Blume–Capel model on the bcc lattice, with J₁, J₃, h and D

The infinite bcc lattice consists of the integer points (x, y, z) with all three coordinates even or all odd, with metric R² = x² + y² + z². Each site has a spin S = 0 or ±1, and H = Σ J SᵢSⱼ + Σ D Sᵢ² − Σ h Sᵢ, counting each pair once, with couplings labelled by symmetry class.

class | R² | example | pairs per site
1 | 3 | (0,0,0) to (1,1,1) | 4
3 | 8 | (0,0,0) to (2,2,0) | 6

Bound the ground-state energy per site, E₀, for (J₁, J₃, h, D) = (4, 3, 59, 14), (8, 9, 96, 25), (5, 2, 45, 12), (3, 3, 49, −1), (−4, 4, 27, 11), (−10, 5, 4, 8) and (6, 1, 31, 13).

With spatial averages M = ⟨S⟩, Q = ⟨S²⟩ and C = ⟨SᵢSⱼ⟩, the energy per site is E = 4J₁C₁ + 6J₃C₃ − hM + DQ. An inequality that holds in every state of a small cluster can be averaged over all the cluster's symmetry images. That makes it a linear constraint on these moments in any configuration, periodic or not. Below, a, b, c, … are the values on a cluster's sites, in order, and brackets give the classes of their pairs. Each step adds a constraint that the last optimum violates, and minimizes E again. The steps were picked from a wider search, with the final certificate known.

For (4, 3, 59, 14), E = −59M + 14Q + 16C₁ + 18C₃. Term by term, E ≥ −93 at the moments (M, Q, C₁, C₃) = (1, 0, −1, −1).
On the site a (0,0,0), the integer N = a has ⟨N⟩ = M and ⟨N²⟩ = Q, so N(N−1) ≥ 0 gives L₁ = −M + Q ≥ 0. It was −1 at the last optimum; now linear programming gives E ≥ −79 at (1, 1, −1, −1).
On (0,0,0), (2,2,0) [in class 3], (a+b−1)(a+b−2) ≥ 0 gives L₂ = 1 − 3M + Q + C₃ ≥ 0. It was −2; now E ≥ −43 at (1, 1, −1, 1).
On (0,0,0), (1,1,1) [in class 1], (a+b)(a+b−1) ≥ 0 gives L₃ = −M + Q + C₁ ≥ 0. It was −1; now E ≥ −103/3 at (1/3, 1, −2/3, −1).
On the sites of L₂, (a+b)(a+b−1) ≥ 0 gives L₄ = −M + Q + C₃ ≥ 0. It was −1/3; now E ≥ −65/2 at (1/2, 1, −1/2, −1/2).
On the tetrahedron a (2,0,0), b (0,2,0), c (1,1,1), d (0,0,2) [ac, bc, cd in class 1; ab, ad, bd in 3], N = a+b+c+d has ⟨N⟩ = 4M and ⟨N²⟩ = 4Q + 6C₁ + 6C₃, so (N−2)(N−3) ≥ 0 gives L₅ = 3 − 10M + 2Q + 3C₁ + 3C₃ ≥ 0. It was −3; now E ≥ −103/6 at (1/2, 1/2, 1/3, 0).
On the regular tetrahedron a (0,0,0), b (2,2,0), c (2,0,2), d (0,2,2) [all pairs in class 3], N = a+b+c+d has ⟨N⟩ = 4M and ⟨N²⟩ = 4Q + 12C₃, so (N−2)(N−3) ≥ 0 gives L₆ = 3 − 10M + 2Q + 6C₃ ≥ 0. It was −1; now E ≥ −135/8 at (3/8, 3/8, 0, 0).
On the centred tetrahedron a (0,0,0), b (2,2,0), c (1,1,1), d (2,0,2), e (0,2,2) [ac, bc, cd, ce in 1; ab, ad, ae, bd, be, de in 3], N = a+b+2c+d+e has ⟨N⟩ = 6M and ⟨N²⟩ = 8Q + 16C₁ + 12C₃, so (N−3)(N−4) ≥ 0 gives L₇ = 6 − 21M + 4Q + 8C₁ + 6C₃ ≥ 0. It was −3/8; now E ≥ −84/5 at (3/5, 3/5, 3/10, 3/10).
The certificate is E + 84/5 = (14/5)L₁ + (24/5)L₅ + (2/5)L₆ + (1/5)L₇, in which no term is negative. From above, a search of periodic cells suggests S = 0 where 2x + z ≡ 0, 2 mod 5; otherwise S = +1 (5-site cell). Per cell SᵢSⱼ sums to 6 over 20 and 9 over 30 pairs, which matches the optimum, so E₀ = −84/5.
Relative to the ordering energy (a uniformly random configuration’s energy minus this one’s), 28/3 + 84/5 = 392/15, the gap went 292%, 238%, 100.3%, 67%, 60%, 1.4%, 0.29%, 0, and dropping one constraint reopens it to 2.7% (L₁), 1.7% (L₅), 1.4% (L₆) or 0.29% (L₇). As Q = 3/5 + (7/5)L₁ − (8/5)L₅ + (1/5)L₆ + (3/5)L₇, any configuration within ε of E₀ has 3/5 − (1/3)ε ≤ Q ≤ 3/5 + 3ε.

For (8, 9, 96, 25), E = −96M + 25Q + 32C₁ + 54C₃. With L₁ to L₇, E ≥ −357/8 at (−1/8, 7/8, −49/64, −1).
On the sites of L₆, N = a+b+c+d has ⟨N⟩ = 4M and ⟨N²⟩ = 4Q + 12C₃, so (N−1)(N−2) ≥ 0 gives L₈ = 1 − 6M + 2Q + 6C₃ ≥ 0. It was −5/2; now E ≥ −407/13 at (−1/13, 12/13, −1, −43/78).
On the sites of L₇, N = a+b+2c+d+e has ⟨N⟩ = 6M and ⟨N²⟩ = 8Q + 16C₁ + 12C₃, so (N−2)(N−3) ≥ 0 gives L₉ = 3 − 15M + 4Q + 8C₁ + 6C₃ ≥ 0. It was −45/13; now E ≥ −21 at (1/2, 1, 1/16, 0).
On the sites of L₇, N = a+b+c+d+e has ⟨N⟩ = 5M and ⟨N²⟩ = 5Q + 8C₁ + 12C₃, so (N−2)(N−3) ≥ 0 gives L₁₀ = 6 − 25M + 5Q + 8C₁ + 12C₃ ≥ 0. It was −1; now E ≥ −99/5 at (2/5, 2/5, 1/10, 1/10).
The certificate is E + 99/5 = (2/5)L₁ + (18/5)L₈ + (13/5)L₉ + (7/5)L₁₀. Take S = +1 where 2x + z ≡ 0, 2 mod 5; otherwise S = 0 (5-site cell). Per cell SᵢSⱼ sums to 2 over 20 and 3 over 30 pairs, which matches the optimum, so E₀ = −99/5.
Relative to the ordering energy, 50/3 + 99/5 = 547/15, the gap went 68%, 32%, 3.3%, 0, and dropping one constraint reopens it to 0.19% (L₁), 20% (L₈), 15% (L₉) or 3.3% (L₁₀). For general couplings the multipliers are (2h + 8D − 17J₁ − 28J₃)/10 on L₁, (J₁ + 9J₃ − h + D)/5 on L₈, (6J₁ + 4J₃ − h + D)/5 on L₉ and (2h − 7J₁ − 8J₃ − 2D)/10 on L₁₀. Varying h alone, the proof holds for 94 ≤ h ≤ 109.

For (5, 2, 45, 12), E = −45M + 12Q + 20C₁ + 12C₃. With L₁ to L₁₀, E ≥ −23/2 at (1/2, 1/2, 0, 5/12).
On the sites of L₅, N = a+b+2c+d has ⟨N⟩ = 5M and ⟨N²⟩ = 7Q + 12C₁ + 6C₃, so (N−2)(N−3) ≥ 0 gives L₁₁ = 6 − 25M + 7Q + 12C₁ + 6C₃ ≥ 0. It was −1/2; now E ≥ −11 at (1/2, 1/2, 1/8, 1/4).
The certificate is E + 11 = L₁ + (2/3)L₇ + (1/3)L₉ + L₁₁. Take S = +1 where 3x − z ≡ 0, 2 mod 8; otherwise S = 0 (4-site cell). Per cell SᵢSⱼ sums to 2 over 16 and 6 over 24 pairs, which matches the optimum, so E₀ = −11.
Relative to the ordering energy, 8 + 11 = 19, the gap went 2.6%, 0, and dropping one constraint reopens it to 0.51% (L₁), 0.33% (L₇) or 2.6% (L₁₁). Dropping just L₉ costs nothing. The simpler choice of S = +1 where x ≡ 0 mod 2; otherwise S = 0 (2-site cell) has moments (1/2, 1/2, 0, 1/2), so the certificate's nonzero terms are L₇ = 1/2 and L₉ = 1/2, and it lies (2/3)·(1/2) + (1/3)·(1/2) = 1/2 above the lower bound.

For (3, 3, 49, −1), E = −49M − Q + 12C₁ + 18C₃. With L₁ to L₁₁, E ≥ −177/7 at (5/7, 1, 5/14, 5/14).
On the sites of L₂, −a − b + ab ≥ −1 in all 3² states, so L₁₂ = 1 − 2M + C₃ ≥ 0. It was −1/14; now E ≥ −395/16 at (5/8, 1, 13/64, 1/4).
On the sites of L₃, −a − b + ab ≥ −1 in all 3² states, so L₁₃ = 1 − 2M + C₁ ≥ 0. It was −3/64; now E ≥ −122/5 at (3/5, 1, 1/5, 1/5).
The certificate is E + 122/5 = (11/15)L₁₀ + (46/5)L₁₂ + (92/15)L₁₃ + (14/3)(1 − Q). Take S = −1 where 2x + z ≡ 0 mod 5; otherwise S = +1 (5-site cell). Per cell SᵢSⱼ sums to 4 over 20 and 6 over 30 pairs, which matches the optimum, so E₀ = −122/5.
Relative to the ordering energy, −2/3 + 122/5 = 356/15, the gap went 3.7%, 1.2%, 0, and dropping one constraint reopens it to 1.5% (L₁₀), 1.8% (L₁₂) or 1.2% (L₁₃). The simpler choice of S = 0 where z ≡ 0 mod 3; otherwise S = +1 (3-site cell) has moments (2/3, 2/3, 1/3, 4/9), so the certificate's nonzero terms are L₁₀ = 2/3, L₁₂ = 1/9 and 1 − Q = 1/3, and it lies (11/15)·(2/3) + (46/5)·(1/9) + (14/3)·(1/3) = 46/15 above the lower bound.

For (−4, 4, 27, 11), E = −27M + 11Q − 16C₁ + 24C₃. With L₁ to L₁₃, E ≥ −20 at (1/2, 1/2, 1, 1/6).
On the sites of L₇, N = a+b−c+d+e has ⟨N⟩ = 3M and ⟨N²⟩ = 5Q − 8C₁ + 12C₃, so (N−1)(N−2) ≥ 0 gives L₁₄ = 2 − 9M + 5Q − 8C₁ + 12C₃ ≥ 0. It was −6; now E ≥ −56/5 at (9/10, 9/10, 1, 4/5).
On the sites of L₇, N = a+b−c+d+e has ⟨N⟩ = 3M and ⟨N²⟩ = 5Q − 8C₁ + 12C₃, so (N−2)(N−3) ≥ 0 gives L₁₅ = 6 − 15M + 5Q − 8C₁ + 12C₃ ≥ 0. It was −7/5; now E ≥ −28/3 at (2/3, 2/3, 1, 13/18).
The certificate is E + 28/3 = L₁ + (2/3)L₁₄ + (4/3)L₁₅. Take S = 0 where x − z ≡ 0 mod 3; otherwise S = +1 (3-site cell). Per cell SᵢSⱼ sums to 6 over 12 and 7 over 18 pairs, and the moments are (2/3, 2/3, 1/2, 7/18), so E₀ = −28/3.
Relative to the ordering energy, 22/3 + 28/3 = 50/3, the gap went 64%, 11%, 0, and dropping one constraint reopens it to 4.0% (L₁), 32% (L₁₄) or 11% (L₁₅). The simpler choice of S = +1 everywhere has moments (1, 1, 1, 1), so the certificate's nonzero term is L₁₄ = 2, and it lies (2/3)·2 = 4/3 above the lower bound.

For (−10, 5, 4, 8), E = −4M + 8Q − 40C₁ + 30C₃. With L₁ to L₁₅, E ≥ −48 at (−1, 1, 1, −2/3).
On the sites of L₂, (a+b)(a+b+1) ≥ 0 gives L₁₆ = M + Q + C₃ ≥ 0. It was −2/3; now E ≥ −860/21 at (−13/21, 1, 1, −8/21).
On the sites of L₇, N = a+b−2c+d+e has ⟨N⟩ = 2M and ⟨N²⟩ = 8Q − 16C₁ + 12C₃, so N(N−1) ≥ 0 gives L₁₇ = −M + 4Q − 8C₁ + 6C₃ ≥ 0. It was −17/3; now E ≥ −13 at (−1, 1, 1, 1/2).
On the sites of L₇, N = a+b−2c+d+e has ⟨N⟩ = 2M and ⟨N²⟩ = 8Q − 16C₁ + 12C₃, so N(N+1) ≥ 0 gives L₁₈ = M + 4Q − 8C₁ + 6C₃ ≥ 0. It was −2; now E ≥ −12 at (0, 1, 1, 2/3).
The certificate is E + 12 = (9/2)L₁₇ + (1/2)L₁₈ + 12(1 − Q). Take S = −1 where x − z ≡ 0, 2 mod 8; otherwise S = +1 (4-site cell). Per cell SᵢSⱼ sums to 8 over 16 and 0 over 24 pairs, and the moments are (0, 1, 1/2, 0), so E₀ = −12.
Relative to the ordering energy, 16/3 + 12 = 52/3, the gap went 208%, 167%, 5.8%, 0, and dropping one constraint reopens it to 33% (L₁₇) or 5.8% (L₁₈). The simpler choice of S = −1 where x − z ≡ 0 mod 3; otherwise S = +1 (3-site cell) has moments (1/3, 1, 1/3, −1/9), so the certificate's nonzero terms are L₁₇ = 1/3 and L₁₈ = 1, and it lies (9/2)·(1/3) + (1/2)·1 = 2 above the lower bound.

For (6, 1, 31, 13), E = −31M + 13Q + 24C₁ + 6C₃. With L₁ to L₁₈, E ≥ −10 at (0, 1, −1, 1/6).
On a cluster of 5 sites, optimized weights (not listed), checked on all 3⁵ states, give L₁₉ = 12 − 53M + 19Q + 40C₁ + 12C₃ ≥ 0. It was −7; now E ≥ −13/2 at (11/24, 13/24, −1/12, 4/9).
The certificate is E + 13/2 = (7/2)L₃ + (1/2)L₁₃ + (1/2)L₁₉. Take S = −1 at (0,0,0); S = 0 at (0,0,2); otherwise S = +1, with periods (0,2,0), (2,0,2), (2,0,−2) (4-site cell). Per cell SᵢSⱼ sums to −8 over 16 and 14 over 24 pairs, and the moments are (1/4, 3/4, −1/2, 7/12), so E₀ = −13/2.
Relative to the ordering energy, 26/3 + 13/2 = 91/6, the gap went 23%, 0, and dropping one constraint reopens it to 14% (L₃), 1.3% (L₁₃) or 23% (L₁₉). The simpler choice of S = +1 where x ≡ 0 mod 2; otherwise S = 0 (2-site cell) has moments (1/2, 1/2, 0, 1/2), so the certificate's nonzero term is L₁₉ = 1, and it lies (1/2)·1 = 1/2 above the lower bound.

The searches whose results were kept took 0.9 s.